Delsarte–Yudin and Cohn–Woo three-point bounds for 53 particles on the sphere S⁶ with the Gaussian core exp(−2r²)

N = 53 classical particles lie on the unit sphere in ℝ⁷, and r is the chord between two. The energy E sums exp(−2r²) over all 1378 pairs, and E₀ is its minimum.

Bounds are rounded outwards (lower ones down, upper ones up). The percentages that pairs and triples leave or close come from the printed bounds, and shares of the slack are rounded so that they add up.

With t = x·y = 1 − r²/2, a pair has f(t) = exp(4t − 4). The zonal polynomials of S⁶ are P₁ = t, P₂ = (7t² − 1)/6, P₃ = (3t³ − t)/2, P₄ = (33t⁴ − 18t² + 1)/16, P₅ = (143t⁵ − 110t³ + 15t)/48, … By the addition theorem, each structure factor S_k = 1 + (2/53) Σ_pairs P_k(t) is a sum of squares. For h = Σ c_k P_k,
E = 1404.5 c₀ − 26.5 h(1) + Σ_pairs (f − h) + 26.5 Σ_(k≥1) c_k S_k,
so E₀ ≥ 1404.5 c₀ − 26.5 h(1) if h ≤ f and c₁, c₂, … ≥ 0.

Where should h touch f? The uniform moments are ⟨t^j⟩ = 0, 1/7, 0, 1/21, 0, … If S₁ to S_m vanished, a particle's 52 partners would have Σ t^j = 53⟨t^j⟩ − 1 = −1, 46/7, −1, 32/21, −1, … up to j = m. Rule m, the Gauss or Radau quadrature for these sums, puts w partners at each root t of a polynomial. As f's derivatives are nonnegative, its Hermite interpolant there is an h ≤ f. Each has c_k ≥ 0, and proves E₀ ≥ 26.5 Σ w f. The last column is the rule's own 1 + Σ w P_(m+1)(t), which no real configuration can make negative. All entries are calculated from the unrounded t and w.
m | polynomial | t (w) | f(t) | lower bound | S_(m+1)
1 | 52t + 1 | −0.019 (52) | 0.01696 | 23.3 | −7.6
2 | (t + 1)(119t − 13) | −1 (6.02), 0.109 (45.98) | 0.0003355, 0.02835 | 34.5 | −7.4
3 | 105t² + 14t − 13 | −0.425 (22.56), 0.291 (29.44) | 0.003349, 0.05877 | 47.85 | −1.2
4 | (t + 1)(117t² + 2t − 13) | −1 (0.89), −0.342 (25.06), 0.325 (26.05) | 0.0003355, 0.004664, 0.06718 | 49.472 | 0.26
At m = 5, 54t³ + 63t² − 4t − 7 has a root outside (−1, 1). Rule 4 has S₆ = 3.6, S₇ = −0.0076, S₈ = 0.89, S₉ = 0.17, S₁₀ = 2.2. Imposing S_k ≥ 0 up to k = 18 gives 49.473.

For an explicit h of degree 4, round the nodes to −1, −0.35, −0.35, 0.3, 0.3 (doubled where h is tangent). Calculated unrounded and shown to 6 decimals, f's divided differences are
order 0: 0.000335, 0.004517, 0.004517, 0.06081, 0.06081
order 1: 0.006432, 0.018066, 0.086605, 0.24324
order 2: 0.017898, 0.105445, 0.240977
order 3: 0.067343, 0.208511
order 4: 0.10859
h = 0.000335 + 0.006432(t + 1) + 0.017898(t + 1)(t + 0.35) + 0.067343(t + 1)(t + 0.35)² + 0.10859(t + 1)(t + 0.35)²(t − 0.3)
= 0.017291 + 0.072493t + 0.166317t² + 0.21937t³ + 0.10859t⁴
= 0.046222 + 0.145616 P₁ + 0.193327 P₂ + 0.146247 P₃ + 0.05265 P₄.
Here f − h = (t + 1)(t + 0.35)²(t − 0.3)² f⁽⁵⁾(ξ)/120 ≥ 0, h(1) = 0.58406 and E₀ ≥ 49.44.

Could real particles follow rule 4? Call its shells A, B, C. The polynomials ℓ_a = Σ ℓ_ak P_k that are 1 on shell a and 0 on the others are 0.0364 + 0.0196 P₁ + 0.9832 P₂, 0.4148 − 1.5385 P₁ − 1.9533 P₂, 0.5487 + 1.5189 P₁ + 0.9701 P₂. Sums of their products would be uniform averages, so a pair in shell c, at t, would carry 53 Σ ℓ_ak ℓ_bk P_k(t)/n_k − ℓ_a(1)δ_bc − ℓ_b(1)δ_ac triangles with the other sides a and b, where n_k = 1, 7, 27 counts harmonics. The table uses the unrounded t and ℓ, and takes each triangle on one of its sides.
ab on c | Gram determinant | count
AA on A | −4 | −0.114
AB on A | −1.801 | 0.336
AC on A | −0.456 | −0.332
BB on A | −0.468 | −1.31
BC on A | −0.0003 | 26.038
CC on A | −0.422 | 0.34
BB on B | 0.569 | 8.92
BC on B | 0.737 | 15.19
CC on B | 0.6 | 9.93
CC on C | 0.752 | 15.479
The count is negative for AA on A, AC on A and BB on A. The count is positive, although a negative determinant forbids the triangle, for AB on A, BC on A and CC on A.

For three distinct particles x, y, z let u = x·y, v = x·z, p = y·z − uv and q = (1 − u²)(1 − v²). The zonal polynomials of the azimuths about x become Q₀ = 1, Q₁ = p, Q₂ = (6p² − q)/5, Q₃ = (8p³ − 3pq)/5, Q₄ = (80p⁴ − 48p²q + 3q²)/35, Q₅ = (24p⁵ − 20p³q + 3pq²)/7, … Averaged over triples, M_k[i, j] = 51⟨u^i v^j Q_k⟩ + ⟨u^(i+j) (1 − u²)^k⟩ is positive semidefinite, by the same addition theorem, and the Gram determinant requires q ≥ p². A semidefinite program adds this up to total degree D, and interval arithmetic verifies its bound.
D | moments | nearest shells t (w) with w > 0.06, uncertified | lower bound | seconds
8 | 40 | −1 (0.9), −0.34 (25.1), 0.33 (26) | 49.496 | 0.5
10 | 66 | −1 (0.8), −0.87 (0.3), −0.34 (24.7), −0.1 (0.5), 0.33 (25.8) | 49.540 | 0.4
12 | 101 | …, −0.68 (0.4), −0.47 (1.3), −0.33 (23.7), 0.22 (1), 0.33 (24.9) | 49.565 | 1.2
14 | 146 | −1 (0.8), −0.58 (0.8), −0.33 (24.3), 0.32 (26) | 49.583 | 3.5
16 | 203 | −1 (0.8), −0.62 (0.7), −0.33 (24.5), 0.22 (1.4), 0.33 (24.5) | 49.585 | 12
At D = 14 the partners aren't all resolved into sharp shells. Each t is a group's mean, and the rms spread about the means is 0.03.

The best of 1000 numerical descents has, numerically, 7 kinds of site, with t from −0.998 to 0.439. Its verified energy gives 49.585 ≤ E₀ ≤ 49.820. Random positions average 70.54, so the correlation energy (the amount that the upper bound saves) is 20.72. Pairs alone leave 1.7% of the correlation energy. Triples close 6.6% of that at D = 8, 19.3% at D = 10, 26.5% at D = 12, 31.7% at D = 14 and 32.3% at D = 16, leaving 1.1%.

At D = 12 the gain over pairs (uncertified) falls to 26% without M₁, 47% without M₂ and 24% without M₃. It stays above 95% without any one of q ≥ p², M₀, M₄ and M₅. These tests don't cover the other constraints. At D = 16, S₁ to S₈ are 0, 0.00079, 0, 0.032, 0.29, 3.5, 0.13, 0.86 in the relaxed optimum (where 0 means under 10⁻⁴) and 9.7×10⁻⁶, 0.0035, 0.024, 0.089, 0.21, 3.5, 0.13, 0.89 in the trial. On the trial, the certificate's slack comes from M₃ (45%), penalized triangles (19%), M₂ (18%), M₄ (7%), M₁ (7%) and smaller terms (4%).